Density-matrix conditions for a nine-site piece of the triangular lattice in the Hubbard model

The sites, with one orbital each, lie on a triangular grid:

 1   2   3   4
   5       6   7
         8   9

The 13 nearest-neighbour bonds are 1–2–3–4, 6–7, 8–9, 1–5, 2–5, 3–6, 4–6, 4–7, 6–8, 6–9 and 7–9. The Hamiltonian is H = −t Σ hᵢⱼ + U Σ nᵢ↑nᵢ↓, where hᵢⱼ = Σσ (c†ᵢσ cⱼσ + h.c.) hops along a bond. Here t = 1 and U = 8, so energies are in units of t.

We bound E₀, the lowest energy of this finite lattice model with six electrons and any spin, by minimizing ⟨H⟩ under conditions that every two-electron density matrix obeys. The dual solutions are verified in interval arithmetic.

Bounds are rounded outwards (lower ones down, upper ones up). Gaps, gains and their percentages come from the printed numbers, and those marked ≤ are rounded up.

The one-electron levels are −3.265, −2.137, −1, −0.198, 0.687, 1, 1.361, 1.552 and 2, so six free electrons close a shell below a gap of 0.802. The best determinant found, which breaks spin symmetry with |n↑ − n↓| up to 0.79, gives E₀ ≤ −6.764 and a Lanczos vector of spin 0 over 7056 determinants gives E₀ ≤ −8.839, a correlation energy of 2.075.

Averaged over spin rotations and the symmetry (1↔5), the one- and two-electron density matrices have 1218 distinct entries, which fix ⟨H⟩ and are tied by ⟨Σnᵢ⟩ = 6 and ⟨c†c(Σnᵢ − 6)⟩ = 0. Condition D asks for ⟨A†A⟩ ≥ 0 for every combination A of products cc, which gives blocks of 45 singlet and 36 triplet pairs. Alone, it lets all 15 electron pairs take the ground state of two electrons with the one-body terms divided by 5. That energy is at least −1.1123 for a singlet and −1.0805 for a triplet, so E₀ ≥ 15×(−1.1123) = −16.6845. This puts 5.05 electrons in one orbital.

Q does the same for c†c†, and G for c†c less a constant, with 81 charge and 81 spin operators. T1 and T2 ask for ⟨A†A + AA†⟩ ≥ 0 with A made of ccc or of c†cc, in which three-electron terms cancel. Here their terms lie on at most two sites or on one of the 18 connected triples. Symmetry splits the blocks further.

conditions | largest block | seconds | E₀ ≥ | gap/correlation energy
DQ | 37 | 0.7 | −11.099 | 109%
DG | 65 | 1.3 | −9.461 | 30%
DQG | 65 | 2.1 | −9.369 | 26%
DQG + T1 | 90 | 2.8 | −9.227 | 19%
DQG + T2 terms within a bond | 77 | 1.6 | −9.315 | 23%
DQG + T2 terms on any two sites | 179 | 2.8 | −9.211 | 18%
DQG + T1 + T2 | 278 | 7.7 | −9.015 | 8.5%

The optima found violate the missing conditions by these lowest eigenvalues, for A with a unit vector of coefficients over distinct products of spin orbitals.

optimum | Q (singlet, triplet) | G (charge, spin) | T1 (spin ½, 3/2) | T2 (spin ½, 3/2)
D | −1.9, −1.9 | −3.3, −10 | −1.6, −1.3 | −6.3, −6.3
DQ | imposed | −0.20, −0.35 | −0.071, −0.039 | −0.35, −0.35
DG | −0.086, ≥ 0 | imposed | −0.056, −0.0052 | −0.082, −0.026
DQG | imposed | imposed | −0.021, −0.0034 | −0.041, −0.026
DQG + T1 | imposed | imposed | imposed | −0.034, −0.023

A most violated T2 operator at the DQG optimum has 4%, 63% and 33% of its weight on one, two and three sites. Of the 0.354 that T1 and T2 gain together, T1 alone brings 40% and T2 within bonds 15%. Taking one block out of DQG lowers its unrounded bound by 2.914 for D's singlets, 0.549 for G's spin block, 0.092 for Q's singlets, 0.071 for G's charge block and 0.019 for D's triplets, and by under 0.001 for Q's triplets. Some of the uncertified optimal moments compare with the symmetry-averaged trial state's as follows.

moment | DQ | DQG | all five | trial state
⟨n₁⟩ | 0.685 | 0.682 | 0.678 | 0.682
⟨n₂⟩ | 0.707 | 0.681 | 0.670 | 0.667
⟨n₃⟩ | 0.698 | 0.715 | 0.726 | 0.740
⟨n₄⟩ | 0.684 | 0.667 | 0.676 | 0.693
⟨n₆⟩ | 0.648 | 0.616 | 0.613 | 0.596
⟨n₁↑n₁↓⟩ | 0.005 | 0.017 | 0.020 | 0.022
⟨n₂↑n₂↓⟩ | 0.007 | 0.022 | 0.026 | 0.026
⟨n₃↑n₃↓⟩ | 0.005 | 0.010 | 0.017 | 0.022
⟨n₄↑n₄↓⟩ | 0.006 | 0.014 | 0.021 | 0.026
⟨n₆↑n₆↓⟩ | 0.004 | 0.022 | 0.027 | 0.029
⟨h₁₂⟩ | 1.120 | 0.981 | 1.006 | 1.025
⟨h₁₅⟩ | 1.195 | 1.046 | 1.052 | 1.071
⟨h₂₃⟩ | 0.625 | 0.637 | 0.596 | 0.511
⟨h₃₄⟩ | 1.081 | 0.861 | 0.882 | 0.934
⟨h₃₆⟩ | 0.558 | 0.594 | 0.596 | 0.550
⟨S₁·S₂⟩ | −0.381 | −0.207 | −0.200 | −0.205
⟨S₁·S₅⟩ | −0.437 | −0.237 | −0.250 | −0.260
⟨S₂·S₃⟩ | −0.123 | −0.093 | −0.061 | −0.046
⟨S₃·S₄⟩ | −0.376 | −0.190 | −0.230 | −0.293
natural occupation 2 | 1.912 | 1.772 | 1.766 | 1.751
natural occupation 3 | 1.638 | 1.336 | 1.408 | 1.585
natural occupation 4 | 0.143 | 0.429 | 0.403 | 0.302
natural occupation 5 | 0.088 | 0.172 | 0.175 | 0.190

As the electron number N varies, the first three rungs give these lower bounds.

N | best determinant | trial spin | E₀ ≤ | DQ | DG | DQG | last gap/correlation energy
2 | −5.45826 | 0 | −5.82868 | −5.82869 | −5.82869 | −5.82869 | ≤0.01%
3 | −7.123 | 1/2 | −7.808 | −8.055 | −7.829 | −7.823 | 2.2%
4 | −7.511 | 0 | −8.858 | −9.699 | −8.989 | −8.954 | 7.1%
5 | −7.345 | 1/2 | −9.147 | −10.632 | −9.482 | −9.426 | 15%
6 | −6.764 | 0 | −8.839 | −11.099 | −9.461 | −9.369 | 26%
7 | −5.900 | 1/2 | −7.792 | −10.834 | −8.864 | −8.700 | 48%
8 | −4.503 | 0 | −5.888 | −9.597 | −7.283 | −7.159 | 92%